Is there a gap in a qutrit chain with the moves 01 ↔ 10 and 02 ↔ 20?

Each site of an infinite chain has the states |0⟩, |1⟩, |2⟩, and H = Σhᵢ, where hᵢ acts on 2 consecutive sites as P₁ + P₂ + P₃, with orthogonal projectors on
P₁: 3|01⟩ − |10⟩
P₂: 2|02⟩ − |20⟩
P₃: the span of |11⟩, |12⟩, |22⟩
Bound Δ, the infimum of the positive spectrum over all finite defects and domain walls between zero-energy states.

All bounds are rounded outwards (lower ones down, upper ones up). The percentage after “at least” comes from the printed bounds, and is rounded down.

The moves conserve the counts N(1) and N(2). Up to period 3, the repeating pattern on which no term acts is 0.

Upper bounds. H maps a finite defect in such patterns only to other shapes and positions of it, and any positive level among these is at least Δ (z is the Bloch phase per step, tried at ±1). A search of hundreds of defects for low levels gave these examples:
- …000 1 000… only hops, in steps of 1. On it 10H = 10 − 3z − 3z⁻¹. At z = 1 this is 2/5.
- …000 2 000… only hops, in steps of 1. On it 5H = 5 − 2z − 2z⁻¹. At z = 1 this is 1/5.

On 3 sites, h₁+h₂ splits the strings on which it acts into connected classes:
001 010 100: [[9,−3,0], [−3,10,−3], [0,−3,1]]/10, eigenvalues 0, 7/10, 13/10
002 020 200: [[4,−2,0], [−2,5,−2], [0,−2,1]]/5, eigenvalues 0, 3/5, 7/5
011 101 110: [[19,−3,0], [−3,10,−3], [0,−3,11]]/10, eigenvalues 7/10, 13/10, 2
012 102 120: [[19,−3,0], [−3,9,−4], [0,−4,12]]/10, characteristic polynomial (x − 2)(50x² − 100x + 41), eigenvalues (10 − 3√2)/10, (10 + 3√2)/10, 2
021 201 210: [[8,−4,0], [−4,11,−3], [0,−3,1]]/10, characteristic polynomial x(50x² − 100x + 41), eigenvalues 0, (10 − 3√2)/10, (10 + 3√2)/10
022 202 220: [[9,−2,0], [−2,5,−2], [0,−2,6]]/5, eigenvalues 3/5, 7/5, 2
111 (and 3 more with this spectrum): 2
121 (and 3 more with this spectrum): 1

Lower bounds. Let εₘ be the least nonzero level of m consecutive terms with open ends. Terms more than 1 apart commute, so their products are ≥ 0, and ‖h‖ ≤ 1. Squaring the block and adding its translates, as Knabe did, then gives Δ ≥ (mεₘ − 1)/(m − 1). Gosset and Mozgunov's weights j(m + 1 − j) on the terms give (ε₇ − 1/12) at m = 7. A semidefinite program also finds a γ for which H² − γH splits into positive m-term pieces and positive distant products, so Δ ≥ γ.
m | largest matrix | εₘ ≥ | in the class of | Knabe | Gosset–Mozgunov | unknowns in the program | γ | seconds
2 | 3 | 0.5757 | 012 | 0.1514 | 0.1514 | 5 | 0.199999 | 0.05
3 | 6 | 0.4152 | 0012 | 0.1228 | 4/25 | – | not run | 0.02
4 | 10 | 0.3396 | 00012 | 0.119 | 0.166 | – | not run | 0.04
5 | 20 | 0.2980 | 000012 | 0.1225 | 0.169 | – | not run | 0.09
6 | 35 | 0.2728 | 0000012 | 0.127 | 0.171 | – | not run | 0.2
7 | 70 | 0.2562 | 00000012 | 0.132 | 0.172 | – | not run | 0.6

A short certificate, checked exactly, is M = {h₁,h₂} + ΣᵢΣ_P aᵢ(P) Pᵢ ≥ 0, where h = ΣP:
projector | a₁, a₂ | 1 − Σa
P₁ | 1/3, 7/15 | 1/5
P₂ | 2/5, 2/5 | 1/5
P₃ | 1/2, 3/10 | 1/5
The anticommutators have total weight 1 at distance 1, as in H², and farther terms commute and have products ≥ 0. So the translates of M add up to at most H² − (1/5)H, and Δ ≥ 1/5. On each class of connected states on which a term acts, M is
001 010 100: [[126,−123,27], [−123,158,−39], [27,−39,10]]/300, characteristic polynomial x(90000x² − 88200x + 5369), eigenvalues 0, 0.0652, 0.915
002 020 200: [[8,−12,4], [−12,18,−6], [4,−6,2]]/25, eigenvalues 0 (×2), 28/25
011 101 110: [[720,−201,27], [−201,190,−141], [27,−141,224]]/300, eigenvalues 0.120, 1.00, 2.66
012 102 120: [[360,−96,18], [−96,77,−90], [18,−90,147]]/150, eigenvalues 0.00817, 1.23, 2.65
021 201 210: [[48,−78,18], [−78,129,−30], [18,−30,7]]/150, characteristic polynomial x(7500x² − 9200x + 41), eigenvalues 0, 0.00447, 1.22
022 202 220: [[111,−44,8], [−44,36,−32], [8,−32,49]]/50, characteristic polynomial 100x³ − 392x² + 327x − 6, eigenvalues 0.0188, 1.17, 2.73
111 (and 3 more with this spectrum): 14/5
121 (and 1 more with this spectrum): 1/2
211 (and 1 more with this spectrum): 3/10

The certificate meets the last defect's level, so Δ = 1/5 exactly. The level ε₇ exceeds Δ by at least 28%.